Building a superpotential for a Coulomb potential with core polarization, one function at a time

In the continuum in three dimensions, H = −½∇² + V(r) in atomic units, with V(r) = −1/r − 3/(r² + 4)². Bound the lowest level E with ℓ = 2 and with ℓ = 4 by factorizing H. Errors are relative to the binding energy.

Bounds are rounded outwards (lower ones down, upper ones up). Errors come from the printed numbers, unless stated otherwise.

For ℓ = 2 and any φ(r), let A = d/dr − 3/r + φ. On reduced radial functions H = ½A†A + L, where L = V + ½(φ′ + 6φ/r − φ²), so E ≥ inf L (Barta), as A†A ≥ 0. If the solution of Au = 0 has a finite norm and energy, it gives the upper bound ⟨L⟩. Maximizing inf L is a convex problem. Of 27 candidate terms, each step adds the one that does best and can be rounded and proved in interval arithmetic, with near ties going to the shorter formula. A few of the others, picked by rank, are compared with it, using unrounded and uncertified optima. The tables give each step's bounds, L at a few radii, and the time to round and prove the lower bound. Errors are measured from the middle of the node count's interval.

1. Alone, 1/(50 + r) leaves an error of 4.1%. Using e^(−0.02r) instead would make it 1.2 times as large, and using 1/√r instead would make it 4.5 times as large. With φ = 20/(50 + r), L = −1/r + 60/(r(50 + r)) − 3/(4 + r²)² − 210/(50 + r)² ≥ −0.0589, tightest at r ≈ 8.7. Here u = r³ (50 + r)⁻²⁰.
2. Adding r e^(−0.2r) removes 83% of the error. That gain would be 92% as large with r/(25 + r²), 42% with a constant and under 1% with 1/r. With φ = 23.8/(50 + r) − 0.0396r e^(−0.2r), L = −1/r − 0.1386e^(−0.2r) + 0.00396r e^(−0.2r) − 0.00078408r²e^(−0.4r) + 71.4/(r(50 + r)) + 0.94248r e^(−0.2r)/(50 + r) − 3/(4 + r²)² − 295.12/(50 + r)² ≥ −0.05697, tightest at r ≈ 6.7 and 13. Here u = r³ (50 + r)^(−23.8) exp(−0.99e^(−0.2r) − 0.198r e^(−0.2r)).
3. Adding r/√(2500 + r²) removes 71% of the error. That gain would be 95% as large with r/(2500 + r²), 83% with e^(−0.05r) and under 1% with 1/r. With φ = 21.06/(50 + r) − 0.0218r e^(−0.2r) + 0.102r/√(2500 + r²), φ′ = −21.06/(50 + r)² + 0.00436(r − 5)e^(−0.2r) + 255/(2500 + r²)^(3/2) and L ≥ −0.05669, tightest at r ≈ 6.5 and 13.
4. Adding e^(−0.5r) removes 74% of the error. That gain would be 88% as large with r/√(4 + r²). With φ = 18.4/(50 + r) − 0.0042r e^(−0.2r) + 0.2069r/√(2500 + r²) + 0.0677e^(−0.5r), φ′ = −18.4/(50 + r)² + 0.00084(r − 5)e^(−0.2r) + 517.25/(2500 + r²)^(3/2) − 0.03385e^(−0.5r) and L ≥ −0.056605, tightest at r ≈ 7.7 and 15.
5. Adding r e^(−0.02r) removes 60% of the error. That gain would be about as large with r e^(−0.04r²). With φ = 17.3/(50 + r) + 0.0018r e^(−0.2r) + 0.158r/√(2500 + r²) + 0.1015e^(−0.5r) + 0.002379r e^(−0.02r), φ′ = −17.3/(50 + r)² + 0.00036(5 − r)e^(−0.2r) + 395/(2500 + r²)^(3/2) − 0.05075e^(−0.5r) + 0.00004758(50 − r)e^(−0.02r) and L ≥ −0.056587, tightest at r ≈ 6.4, 13 and 22.

A validated node count gives −0.0565751546 < E < −0.0565751545.
step | lower | error | upper | error | L(3) | L(6.3) | L(9.7) | L(14) | L(20) | time
1 | −0.0589 | 4.1% | −0.05629 | 0.50% | −0.0485 | −0.0574 | −0.0587 | −0.0558 | −0.0500 | 30 ms
2 | −0.05697 | 0.70% | −0.056560 | 0.027% | −0.04948 | −0.05693 | −0.05683 | −0.05696 | −0.05551 | 80 ms
3 | −0.05669 | 0.20% | −0.0565725 | 0.0047% | −0.05619 | −0.05668 | −0.05662 | −0.05666 | −0.05584 | 0.1 s
4 | −0.056605 | 0.053% | −0.056575064 | 0.00016% | −0.056408 | −0.056581 | −0.056595 | −0.056602 | −0.056578 | 0.2 s
5 | −0.056587 | 0.021% | −0.056575062 | 0.00016% | −0.056583 | −0.056586 | −0.056582 | −0.056585 | −0.056585 | 0.3 s

Refitting without one term multiplies the final unrounded error by 92 (1/(50 + r)), 1.3 (r e^(−0.2r)), 7.3 (r/√(2500 + r²)), 7.3 (e^(−0.5r)) and 2.6 (r e^(−0.02r)). At step 5 the dual optimum (uncertified), the lowest-energy distribution that these terms can't rule out, puts probabilities 0.0266, 0.3771, 0.5498 and 0.0465 at r ≈ 2.95, 6.49, 12.1 and 22.4. Its ⟨r⟩ ≈ 10.2 and ⟨V⟩ ≈ −0.116 compare with the true 10.2 and −0.116.

For ℓ = 4, L = V + ½(φ′ + 10φ/r − φ²).

1. Alone, 1/(100 + r) leaves an error of 4.0%. Using e^(−0.01r) instead would make it 1.2 times as large, and using 1/√r instead would make it 2.7 times as large. With φ = 25/(100 + r), L = −1/r + 125/(r(100 + r)) − 3/(4 + r²)² − 325/(100 + r)² ≥ −0.02082, tightest at r ≈ 24. Here u = r⁵ (100 + r)⁻²⁵.
2. Adding r e^(−0.0025r²) removes 76% of the error. That gain would be 77% as large with e^(−0.01r). With φ = 27.4/(100 + r) − 0.00345r e^(−0.0025r²), L = −1/r − 0.018975e^(−0.0025r²) + 0.000008625r²e^(−0.0025r²) − 0.00000595125r²e^(−0.005r²) + 137/(r(100 + r)) + 0.09453r e^(−0.0025r²)/(100 + r) − 3/(4 + r²)² − 389.08/(100 + r)² ≥ −0.02021, tightest at r ≈ 19 and 33. Here u = r⁵ (100 + r)^(−27.4) exp(−0.69e^(−0.0025r²)).
3. Adding r/√(10000 + r²) removes 68% of the error. That gain would be 93% as large with r/(10000 + r²). With φ = 22.9/(100 + r) − 0.0011r e^(−0.0025r²) + 0.0964r/√(10000 + r²), φ′ = −22.9/(100 + r)² + 0.0000055(r² − 200)e^(−0.0025r²) + 964/(10000 + r²)^(3/2) and L ≥ −0.020077, tightest at r ≈ 20 and 34.

A validated node count gives −0.02001469 < E < −0.02001468.
step | lower | error | upper | error | L(10) | L(19) | L(27) | L(36) | L(50) | time
1 | −0.02082 | 4.0% | −0.01989 | 0.62% | −0.01350 | −0.02032 | −0.02074 | −0.01982 | −0.01778 | 30 ms
2 | −0.02021 | 0.98% | −0.019996 | 0.093% | −0.01566 | −0.02020 | −0.02013 | −0.02017 | −0.01896 | 80 ms
3 | −0.020077 | 0.31% | −0.0200131 | 0.0079% | −0.01824 | −0.020073 | −0.020056 | −0.020070 | −0.019729 | 0.2 s

At step 3 the dual optimum (uncertified), the lowest-energy distribution that these terms can't rule out, puts probabilities 0.0009, 0.4617 and 0.5374 at r ≈ 1.30, 19.4 and 34.3. Its ⟨r⟩ ≈ 27.4 and ⟨V⟩ ≈ −0.0403 compare with the true 27.5 and −0.0401.

These factorizations alone put the excitation energy between 0.036498 and 0.036574.